Casimir bounds for Ni₁₆ as a heptagonal trapezohedron

All 16 sites are Ni²⁺ (s = 1). H = Σ J Sᵢ·Sⱼ over 28 bonds (model values, cm⁻¹):
J = 12 on the path 1–2–…–14, 1–14, 1–15, 2–16, 3–15, 4–16, 5–15, 6–16, 7–15, 8–16, 9–15, 10–16, 11–15, 12–16, 13–15, 14–16
Bound E₀, the lowest of its 4.3×10⁷ energies, by splitting H into solvable pieces.

Bounds are rounded outwards (lower ones down, upper ones up). Gaps, the slack and its shares come from the printed numbers.

If H is a sum of pieces, E₀ is at least the sum of their lowest eigenvalues. S(A) sums the spins on the sites A, so S(A)² = Σ s(s+1) + 2Σ Sᵢ·Sⱼ. Two such spins of sizes a and b, coupled to c (written a ⊗ b → c), have S(A)·S(B) = [c(c+1) − a(a+1) − b(b+1)]/2. Images are under the 28 symmetries generated by (2 14)(3 13)(4 12)(5 11)(6 10)(7 9) and (1 2 3 4 5 6 7 8 9 10 11 12 13 14)(15 16).

Minimizing each bond, E₀ ≥ −28×12×1×(1 + 1) = −672. That would need S₁₅·S(1,3,5,7,9,11,13) = −7×2 = −14, below its minimum −8.

A star is a site with some of its neighbours. A linear program shares the couplings among stars:
  6 S₁₅·S(1,3,5,7,9,11,13) ≥ −6×1×(7 + 1) = −48; likewise S₁₆·S(2,4,6,8,10,12,14)
  6 S₁·S(2,14,15) ≥ −6×1×(3 + 1) = −24 [14 images]
Pairs in several pieces get their full J: 2×6 = 12 on 1–2, 1–15 (and pairs equivalent by symmetry). So E₀ ≥ −2×48 − 14×24 = −432. Bicliques such as S(1,3)·S(2,15) gain nothing.

Any state's mean energy bounds E₀ from above. A collinear state with 2, 4, 6, 8, 10, 12, 14, 15 down satisfies every bond and gives −28×12 = −336. In a coupled state Sᵢ acts as gᵢS(A) (projection theorem), with g = 1 at first. Joining A to B adds the energy K times the product S(A)·S(B), where K = Σ J gᵢgⱼ over the bonds between them:
  Align S(1,3,5,7,9,11,13) to 7: g = 1/7.
  Align S(2,4,6,8,10,12,14) to 7: g = 1/7.
  S(2,4,6,8,10,12,14) with S₁₆, 7 ⊗ 1 → 6: product (42 − 56 − 2)/2 = −8, K = 7×12×(1/7) = 12, energy −96; g scales by (56 − 8)/42 = 8/7 and −1/7.
  S(2,4,6,8,10,12,14,16) with S₁₅, 6 ⊗ 1 → 7: product (56 − 42 − 2)/2 = 6, K = 0, energy 0; g scales by (42 + 6)/56 = 6/7 and 1/7.
  S(1,3,5,7,9,11,13) with S(2,4,6,8,10,12,14,15,16), 7 ⊗ 7 → 0: product (0 − 56 − 56)/2 = −56, K = 14×12×(48/343)×(1/7) + 7×12×(1/7)×(1/7) = 1740/343, energy −13920/49.
So E₀ ≤ −96 − 13920/49 = −18624/49, with S = 0.

method | certified E₀ | relative gap to −405.01
28 bonds | ≥ −672.00 | 66%
+ 296 stars | ≥ −432.00 | 6.7%
+ 14 bicliques | ≥ −432.00 | 6.7%
+ mixtures of S(A)², S(B)², S(A)·S(B) on pairs, ≤ 6 connected sites, stars or bicliques (<0.1 s) | ≥ −432.00 | 6.7%
SDP, ⟨O†O⟩ ≥ 0 for O linear in the spins (10 moments, <0.1 s) | ≥ −672.01 | 66%
SDP, O quadratic (329 moments, 0.5 s) | ≥ −407.10 | 0.52%
collinear | ≤ −336.00 | 17%
coupled | ≤ −380.08 | 6.2%
matrix-product state (80 multiplets kept, S = 0, 2 s) | ≤ −405.01 | 0

Uncertified ⟨Sᵢ·Sⱼ⟩, averaged over images, in the matrix-product state (coupled state in brackets): −1.325 (−1.120) on 1–2, −1.086 (−1.143) on 1–15. The last split's slack, −405.01 + 432 = 26.99, divides among its pieces by how far their means in that state (from unrounded correlations) exceed their minima:
piece | mean | minimum | share with images
6 S₁·S(2,14,15) | −22.415 | −24 | 82%
6 S₁₅·S(1,3,5,7,9,11,13) | −45.6 | −48 | 18%